A Delsarte–Yudin test of a cyclic code of length 9 and dimension 4 over GF(3) as a ground state of −ln r on S¹⁷

N = 81 classical particles lie on the unit sphere in ℝ¹⁸, and r is the chord between two. The energy E sums −ln r over all 3240 pairs, and E₀ is its minimum. The candidate is the sequences of length 9 over GF(3) that obey the linear recurrence with characteristic polynomial z⁴ + 2z³ + 2z + 1, with each symbol replaced by a vertex of an equilateral triangle centred at 0 and the whole vector normalized.

Bounds are rounded outwards (lower ones down, upper ones up). Unlike other decimals, differences from a bound (also as percentages) use its printed value.

Words that differ in w places have the inner product 1 − (1/6)w. The code is linear, and listing it gives each word's partners as 6 at w = 3, 66 at w = 6, 8 at w = 9.

With t = x·y = 1 − r²/2, a pair has f(t) = −½ ln(2 − 2t). The zonal polynomials of S¹⁷ are P₁ = t, P₂ = (18t² − 1)/17, P₃ = (20t³ − 3t)/17, P₄ = (440t⁴ − 120t² + 3)/323, P₅ = (528t⁵ − 220t³ + 15t)/323, … Decimals are calculated from unrounded values, and then rounded.
t | partners n | f | P₂ | P₃ | P₄ | P₅
−1/2 | 8 | −0.549306 | 7/34 | −1/17 | 1/646 | 7/646
0 | 66 | −0.346574 | −1/17 | 0 | 3/323 | 0
1/2 | 6 | 0 | 7/34 | 1/17 | 1/646 | −7/646
So E/N = ½ Σ n f = −13.6342. The candidate's structure factors S_k = 1 + Σ n P_k are S₁ = 0, S₂ = 0, S₃ = 15/17, S₄ = 528/323, S₅ = 330/323, so it's a 2-design. Any configuration's S_k are sums of squares, and for h = Σ c_k P_k,
2E/N = 81c₀ − h(1) + Σ n (f − h) + Σ_(k≥1) c_k S_k.
A bound needs h ≤ f and c₁, c₂, … ≥ 0.

Interpolating f at its own −1/2, −1/2, 0, 0, 1/2, 1/2 gives Newton coefficients −0.549306, 0.333333, 0.144264, 0.0896125, 0.107612, 0.149986, and h = −0.331606 + 0.529072 P₁ + 0.275619 P₂ + 0.188889 P₃ + 0.134049 P₄ + 0.0917527 P₅. It proves E₀/N ≥ −13.874, and misses the candidate by (c₃S₃ + c₄S₄ + c₅S₅)/2 ≈ 0.240.

In an ideal 3-design, the 80 partners would have Σt = −1, Σt² = 7/2, Σt³ = −1. Gauss quadrature puts them at the roots of 124t² + 34t − 5, that is at −0.3802, 0.106, with weights 19.5, 60.5. Let h touch f nearby. The divided differences of f at −2/5, −2/5, 1/7, 1/7 are
order 0: −0.51481, −0.51481, −0.269498, −0.269498
order 1: 0.357143, 0.45189, 0.583333
order 2: 0.174533, 0.242133
order 3: 0.124526
Newton's products expand as
t + 2/5 = 2/5 + P₁
(t + 2/5)² = 97/450 + (4/5) P₁ + (17/18) P₂
(t + 2/5)²(t − 1/7) = 43/3150 + (137/700) P₁ + (391/630) P₂ + (17/20) P₃
So h = −0.332631 + 0.521141 P₁ + 0.242122 P₂ + 0.105847 P₃. The slack f − h = (t + 2/5)²(t − 1/7)² f⁽⁴⁾(ξ)/24 is nonnegative, like every derivative of f. Hence E₀/N ≥ (81c₀ − h(1))/2 ≈ (81 × (−0.332631) − 0.53648)/2, and
−13.740 ≤ E₀/N ≤ −13.634.

These bounds differ by 0.106, which is 28% of the 0.377 saved over random positions. Of the slack, 1.0% comes from t = −1/2, 9.4% from t = 0, 45.4% from t = 1/2 and 44.2% from S₃. The candidate is not a ground state: numerical descent reaches a verified E/N ≤ −13.736, which is below the candidate's E/N by 0.102, or 96% of the gap. So −13.740 ≤ E₀/N ≤ −13.736.

Lower degrees give −14.12 (degree 1, contacts at −0.013) and −13.85 (degree 2, contacts at −1, 0.032).